Certified correlations of the spin-(½, 3/2) Heisenberg chain with single-ion anisotropy

Each cell n ∈ ℤ has spins aₙ and bₙ of lengths ½ and 3/2 (ħ = 1), and

H = Σₙ [aₙ·bₙ + bₙ·aₙ₊₁ + (bᶻₙ)²].

Bound the mean of O = aᶻₙaᶻₙ₊₁, averaged over n, in every ground state, and then other correlations.

Bounds, including those on probabilities, are rounded outwards (lower ones down, upper ones up). Widths and probabilities come from the printed bounds.

The spectrum of O runs from −0.25 to 0.25. A matrix-product state of bond dimension χ = 48 has energy at most U = −1.4473 per cell. A ground state of H is a trial state for H + tΣₙO, so if that operator's energy is at least L(t), then t⟨O⟩ ≥ L(t) − U.

For t = 2, that operator is the sum of the translates of

K = 0.65 a₂·b₂ + 0.35 a₃·b₃ + 0.35 b₁·a₂ + 0.65 b₂·a₃ + 0.15 (bᶻ₁)² + 0.7 (bᶻ₂)² + 0.15 (bᶻ₃)² + 2 aᶻ₂aᶻ₃.

The lowest sectors of K begin at −1.558 for total Sᶻ = ±½, −1.388 for ±3/2 and −1.068 for ±5/2. So ⟨O⟩ ≥ (−1.558 + 1.4473)/2 ≥ −0.056.

For t = −2, take

K = 0.6 a₂·b₂ + 0.4 a₃·b₃ + 0.4 b₁·a₂ + 0.6 b₂·a₃ + 0.1 (bᶻ₁)² + 0.8 (bᶻ₂)² + 0.1 (bᶻ₃)² − 2 aᶻ₂aᶻ₃.

The lowest sectors of K begin at −1.6211 for total Sᶻ = ±½, −1.507 for ±3/2 and −1.322 for ±5/2. So ⟨O⟩ ≤ (−1.622 + 1.4473)/(−2) ≤ 0.088.

Averaged over translations, any state's density matrix on the consecutive sites a₁, b₁, a₂, b₂, a₃, b₃ (written a₁…b₃) has equal marginals on its first and last four spins. Minimizing the energy over all such matrices, at round values of t picked with hindsight from the optimization below, gives:

t | L(t) | ⟨O⟩
−5 | −1.966 | ≤ 0.104
−2 | −1.598 | ≤ 0.076
−1 | −1.539 | ≤ 0.092
1 | −1.502 | ≥ −0.055
2 | −1.515 | ≥ −0.034
5 | −1.696 | ≥ −0.050

With t optimized for each side, and shown rounded, the interval closes as follows. Each row rests on separate certificates, which are not printed. Widths are fractions of the operator's spectral range.

best cluster tried of each length, by L(0) | L(0) | best t (lower, upper) | ⟨O⟩ | width | time
a₁…b₂ | −1.591 | 2.8, −3.07 | −0.076 to 0.130 | 41% | 0.1 s
b₁…b₃ | −1.509 | 2.39, −1.8 | −0.033 to 0.079 | 22% | 0.4 s
a₁…b₃ | −1.508 | 2.8, −2.0 | −0.032 to 0.076 | 22% | 0.8 s

Without any U, a₁…b₃ allows −0.25 to 0.25; with U = −0.982 (χ = 1), −0.141 to 0.193; with U = −1.409 (χ = 2), −0.044 to 0.093; with U = −1.4408 (χ = 4), −0.034 to 0.079.

The same method bounds other means. The last two columns, from the density matrix that gives L(0) and from the trial state, are uncertified.

operator | spectral range | proved on a₁…b₃ | width | at L(0) | trial state
aₙ·bₙ | 2 | −1.123 to −0.655 | 23% | −0.930 | −0.910
(bᶻₙ)² | 2 | 0.268 to 0.500 | 12% | 0.352 | 0.372
aᶻₙbᶻₙ | 1.5 | −0.202 to −0.053 | 9.9% | −0.132 | −0.130
aˣₙbˣₙ + aʸₙbʸₙ | 2 | −0.928 to −0.580 | 17% | −0.798 | −0.780
aᶻₙaᶻₙ₊₁ | 0.5 | −0.032 to 0.076 | 22% | 0.017 | 0.015
aˣₙaˣₙ₊₁ + aʸₙaʸₙ₊₁ | 1 | 0.124 to 0.259 | 14% | 0.196 | 0.182
bᶻₙbᶻₙ₊₁ | 4.5 | −0.123 to 0.063 | 4.1% | −0.033 | −0.013
bˣₙbˣₙ₊₁ + bʸₙbʸₙ₊₁ | 5.606 | 1.066 to 2.191 | 20% | 1.725 | 1.593
aᶻₙbᶻₙ₊₁ | 1.5 | −0.089 to 0.055 | 9.6% | −0.021 | −0.010

These averages over n have consequences. The spins aₙ and bₙ add up to 1 with mean probability 70.2 to 93.7%. The spin bₙ has z component ±3/2 with mean probability 0.9 to 12.5%. The signs of ⟨aᶻₙaᶻₙ₊₁⟩, ⟨bᶻₙbᶻₙ₊₁⟩ and ⟨aᶻₙbᶻₙ₊₁⟩ stay open.